9 + 5 unequal charges on the sphere S² with the Coulomb repulsion 1/r

14 classical particles lie on the unit sphere in ℝ³: 9 of kind A with charge q = 1 and 5 of kind B with charge q = 6. A pair at chord distance r has the energy qq′ times 1/r. Enclose the lowest total energy E₀.

Bounds are rounded outwards (lower ones down, upper ones up). Unless stated otherwise, gaps come from the printed bounds, and shares of the gap are rounded so that they add up.

With t = x·y = 1 − r²/2, two unit charges have f(t) = 1/(2 − 2t)^(1/2). The zonal polynomials of S² are P₁ = t, P₂ = (3t² − 1)/2, P₃ = (5t³ − 3t)/2, P₄ = (35t⁴ − 30t² + 3)/8, … By the addition theorem, Σ_ij z_i z_j P_k(t_ij) ≥ 0 for any weights z.

First take z = q. Then any h = Σ c_k P_k ≤ f with c₁, c₂, … ≥ 0 gives E₀ ≥ [1521c₀ − 189h(1)]/2, as Σq = 39 and Σq² = 189. That is the Delsarte–Yudin problem for M = 169/21 ≈ 8.048 equal particles. If their low multipoles vanished, a particle's partners would have Σ t^j = M⟨t^j⟩ − 1, with the uniform average ⟨t^j⟩, that is −1, 1.6825, −1, 0.6095, … The best h of degree m touches f at the nodes t of their Gauss or Radau rule, with weights w, and proves 94.5 Σ w f. The table uses the unrounded t and w.
m | t (w) | f(t) | lower bound
1 | −0.142 (7.05) | 0.6617 | 440.7
2 | −1 (1.61), 0.113 (5.43) | 0.5000, 0.7507 | 461.7
3 | −0.726 (2.75), 0.232 (4.3) | 0.5382, 0.8070 | 467.57

A single h touches f at the same t for all pairs, whatever their charges. Instead give pairs of the kinds a and b their own h_ab = c_ab + Σ G_k[a, b] P_k ≤ f. If the matrices G_k are positive semidefinite, each multipole term T_k = ½ Σ_ij q_i q_j G_k[a_i, a_j] P_k(t_ij) is nonnegative, and E is a constant plus Σ_pairs qq′(f − h_ab) + Σ T_k. A certificate of degree 4, checked in interval arithmetic, is
h_AA = 0.84999 + 0.6417 P₁ + 0.4497 P₂ + 0.3034 P₃ + 0.1454 P₄
h_AB = 0.82656 + 0.5135 P₁ + 0.268 P₂ + 0.1069 P₃ + 0.0212 P₄
h_BB = 0.78575 + 0.411 P₁ + 0.1598 P₂ + 0.0377 P₃ + 0.0031 P₄
The G_k pass an exact positivity test, with determinants 5.6×10⁻⁵, 3.8×10⁻⁵, 1.1×10⁻⁵, 1.3×10⁻⁶. The constant is qq′c_ab for each pair, less ½q² Σ_k G_k[a, a] for each particle:
E₀ ≥ 36 × 0.84999 + 270 × 0.82656 + 360 × 0.78575 − 4.5 × 1.5402 − 90 × 0.6116 = 474.66594.

Semidefinite programs give the best certificates. The middle columns are the dual optimum's nearest shell with at least 0.05 partners, as t (partners), and are uncertified.
degree | A around A | A around B | B around B | lower bound | seconds
1 | 0.072 (8) | −0.064 (9) | −0.22 (4) | 441.9 | 0.05
2 | 0.423 (7.31) | 0.228 (6.33) | −0.026 (3.34) | 464.4 | 0.08
4 | 0.738 (3.6) | 0.405 (4.79) | 0.011 (3.03) | 474.70 | 0.1
5 | 0.763 (2.57) | 0.436 (4.93) | 0.002 (2.9) | 475.45 | 0.2
6 | 0.778 (1.65) | 0.467 (5.03) | 0.019 (2.41) | 476.131 | 0.2
10 | 0.779 (1.32) | 0.482 (4.97) | 0.041 (2.01) | 476.409 | 0.3
18 | 0.782 (1.29) | 0.482 (4.98) | 0.041 (2.01) | 476.416 | 0.7

The best of 800 numerical descents (point group Cs) has its nearest pairs in these ranges (up to four in a row).
pairs | t (partners) | energy of all such pairs
A around A | 0.81 to 0.76 (1.78), 0.65 to 0.6 (0.67), 0.26 (0.44), 0.05 (0.44) | 31.111
A around B | 0.52 to 0.47 (4), 0.12 (0.2), −0.11 to −0.13 (2), −0.21 (0.4) | 209.361
B around B | 0.09 to 0.03 (2.4), −0.45 (0.8), −0.92 (0.8) | 236.227
So 476.416 ≤ E₀ ≤ 476.699. Relative to the correlation energy (the 189.3 saved over random positions), the gap is 4.8% with a single h of degree 3, and with matrices 18% at degree 1, 6.5% at 2, 1.1% at 4, 0.66% at 5, 0.30% at 6, 0.15% at 10 and 0.15% at 18.

From unrounded values, the last gap comes from f − h on AA pairs (24%), f − h on BB pairs (11%), T₁ (11%), T₄ (10%) and other terms, each no larger (44% in all). In the degree-18 certificate, the top eigenvectors of G₁, G₂, …, times the charges, weight a B 4.57, 3.29, 1.84, 0.55, −0.57, −1.47, −1.37 times as much as an A, against the charge ratio 6.